Gap of a valence-bond solid of spins 2 and 3

An infinite chain repeats the sites A, B, C, D, of spins 2, 2, 3, 3. H = Σhᵢ has P(4) on AB, P(3) + P(4) + 2P(5) on BC, P(4) + P(5) + P(6) on CD and P(3) + P(4) + 3P(5) on DA, where P(J) projects two neighbours on total spin J. Bound the bulk gap Δ.

All bounds are rounded outwards (lower ones down, upper ones up). The percentage width comes from the printed bounds, as does the percentage after “at least”, which is rounded down.

The ground state Ω has n = 1, 3, 3, 3 spin-½ singlets on AB, BC, CD, DA, which caps J at 3, 2, 3, 2, and is unique by the AKLT argument. With x = Sᵢ·Sᵢ₊₁:
AB: J = 0, 1, 2, 3, 4 has x = −6, −5, −3, 0, 4, so h = (x + 6)(x + 5)(x + 3)x/2520
BC: J = 1, 2, 3, 4, 5 has x = −8, −6, −3, 1, 6, so h = (x + 8)(x + 6)(5x² − 38x + 93)/3780
CD: J = 0, 1, 2, 3, 4, 5, 6 has x = −12, −11, −9, −6, −2, 3, 9, so h = (x + 12)(x + 11)(x + 9)(x + 6)(2x² − 26x + 75)/340200
DA: J = 1, 2, 3, 4, 5 has x = −8, −6, −3, 1, 6, so h = (x + 8)(x + 6)(11x² − 74x + 183)/7560

Upper bounds. The single mode ΣuᵢSᵢᶻΩ is orthogonal to Ω. Sᵢᶻ raises a bond's total spin J by at most 1, so the bond costs K|uᵢ − uᵢ₊₁|², with K the product of the top J's probability, the mean squared matrix element and the first penalty. Correlations are ⟨SᵢᶻSⱼᶻ⟩ = (Sᵢ+1)(Sⱼ+1)/3 times −n/(n+2) for each bond between.
bond | J: probability | squared element | K | −n/(n+2)
AB | 0: 1/10, 1: 27/100, 2: 7/20, 3: 7/25 | 3 → 4: 3/7 | 3/25 | −1/3
BC | 1: 3/5, 2: 2/5 | 2 → 3: 6/5 | 12/25 | −3/5
CD | 0: 1/7, 1: 12/35, 2: 12/35, 3: 6/35 | 3 → 4: 11/7 | 66/245 | −3/5
DA | 1: 3/5, 2: 2/5 | 2 → 3: 6/5 | 12/25 | −3/5
For uᵢ = (−1)ⁱ a cell has energy 6612/1225 and squared norm 1406/29, so Δ ≤ 0.112. Multiplying uᵢ by 1, 1, 2, 2 on A, B, C, D changes these to 16452/1225 and 3606/29, so Δ ≤ 0.109. Optimizing a plane wave that alters Ω's matrix-product tensors on 1, 2 sites (34, 180 parameters, 0.09 s) gives Δ ≤ 0.102, 0.0746 at a phase per cell of 0. On 1 site, waves with Sᶻ = 0, 1, 2 give 0.102, 0.102, 0.329.

On three sites the penalized spins of the two bonds overlap by 6j symbols. The lowest sectors of h₁ + h₂ with several states in which both bonds can be penalized:
sites | total spin | bond spins | overlaps | least nonzero level
ABC | 2 | 4 × 3,4 | [[√21/14,1/14]] | (E − 1)(98E² − 196E + 87) = 0, E = (14 − √22)/14
ABC | 3 | 4 × 3,4,5 | [[√385/35,√55/35,√5/70]] | (E − 1)(490E³ − 1960E² + 2273E − 627) = 0, E = 0.4000
ABC | 4 | 4 × 3,4,5 | [[√231/21,3/7,1/√84]] | (E − 1)(294E³ − 1176E² + 1255E − 165) = 0, E = 0.1524
BCD | 2 | 3,4,5 × 4 | [[√385/35], [√55/35], [√5/70]] | (E − 1)(490E³ − 1960E² + 2273E − 627) = 0, E = 0.4000
BCD | 3 | 3,4,5 × 4,5 | [[√77/14,√77/21], [1/2,1/7], [1/7,1/42]] | 0.08427
BCD | 4 | 3,4,5 × 4,5,6 | [[√231/154,2/3,√286/66], [69√55/770,4√105/105,√(13/2310)], [3√2145/385,√455/210,1/√6930]] | 0.5047
CDA | 2 | 4 × 3,4,5 | [[√385/35,√55/35,√5/70]] | (E − 1)(980E³ − 4900E² + 6505E − 1881) = 0, E = 0.4001
CDA | 3 | 4,5 × 3,4,5 | [[√77/14,1/2,1/7], [√77/21,1/7,1/42]] | 0.08442
CDA | 4 | 4,5,6 × 3,4,5 | [[√231/154,69√55/770,3√2145/385], [2/3,4√105/105,√455/210], [√286/66,√(13/2310),1/√6930]] | 0.5080
DAB | 2 | 3,4 × 4 | [[√21/14], [1/14]] | (E − 1)(98E² − 196E + 87) = 0, E = (14 − √22)/14
DAB | 3 | 3,4,5 × 4 | [[√385/35], [√55/35], [√5/70]] | (E − 1)(980E³ − 4900E² + 6505E − 1881) = 0, E = 0.4001
DAB | 4 | 3,4,5 × 4 | [[√231/21], [3/7], [1/√84]] | (E − 1)(588E³ − 2940E² + 3679E − 495) = 0, E = 0.1526
Over all sectors, listed or not, the nonzero levels are at least 0.1524 on ABC; 0.0842 on BCD; 0.0844 on CDA; 0.1525 on DAB. As H² ≥ Σ(hᵢ + hᵢ₊₁)² − Σhᵢ², and h² is at most its largest weight times h, H² ≥ γH holds with γ, set by DA, equal to 0.0844 + 0.1525 − 3, which is not positive.

Lower bounds. Let εₘ be the least nonzero level of m consecutive terms with open ends. Terms more than 1 apart commute, so their products are ≥ 0, and ‖h‖ ≤ 3. Squaring the block and adding its translates, as Knabe did, then gives Δ ≥ (mεₘ − 3)/(m − 1), which no length below makes positive. More flexibly, a semidefinite program makes Σᵢⱼhᵢhⱼ/(m − |i − j|) − γΣhᵢ/m + Y⊗1 − 1⊗Y ≥ 0 on the block, where Y acts on the excited states of m − 1 terms, within each total spin. Over all translates Y cancels and only distant products are missing, so H² ≥ γH and Δ ≥ γ.
m | largest matrix | εₘ ≥ | its total spin and sites | unknowns in Y | γ | seconds
2 | 5 | 0.0842 | 3, BCD | 10 | fails (≈ −0.77) | 0.09
3 | 22 | 0.0730 | 1, BCDA | 206 | fails (≈ −0.052) | 0.4
4 | 120 | 0.0791 | 3, BCDAB | 4585 | 0.0556 | 22

What mattered at m = 4. Each version of that inequality is limited by a worst block state (uncertified), whose products at distance 0, 1, … add up to about the best γ, in units of its energy. With Y = 0 it has 35, 49, 12, 4% of its energy on successive terms, whereas Y forces equal shares, on average over where the block starts.
version | % of its energy in the leading parts of h | products by distance | γ
Y = 0 | DA(3): 37, CD(4): 32, AB(4): 12, DA(4): 12, the rest: 7 | 1.006, −1.287, 0.124, 0.003 | none
no products beyond distance 1 | CD(4): 27, BC(3): 19, DA(3): 18, AB(4): 18, the rest: 18 | 1.007, −1.274 | none
full | CD(4): 36, BC(3): 20, DA(3): 20, AB(4): 14, the rest: 10 | 1.0030, −1.1258, 0.1721, 0.0064 | 0.0556

So 0.0556 ≤ Δ ≤ 0.0746, a width of 25% of the upper bound. The bound from the best explicit u above is too high by at least 46%.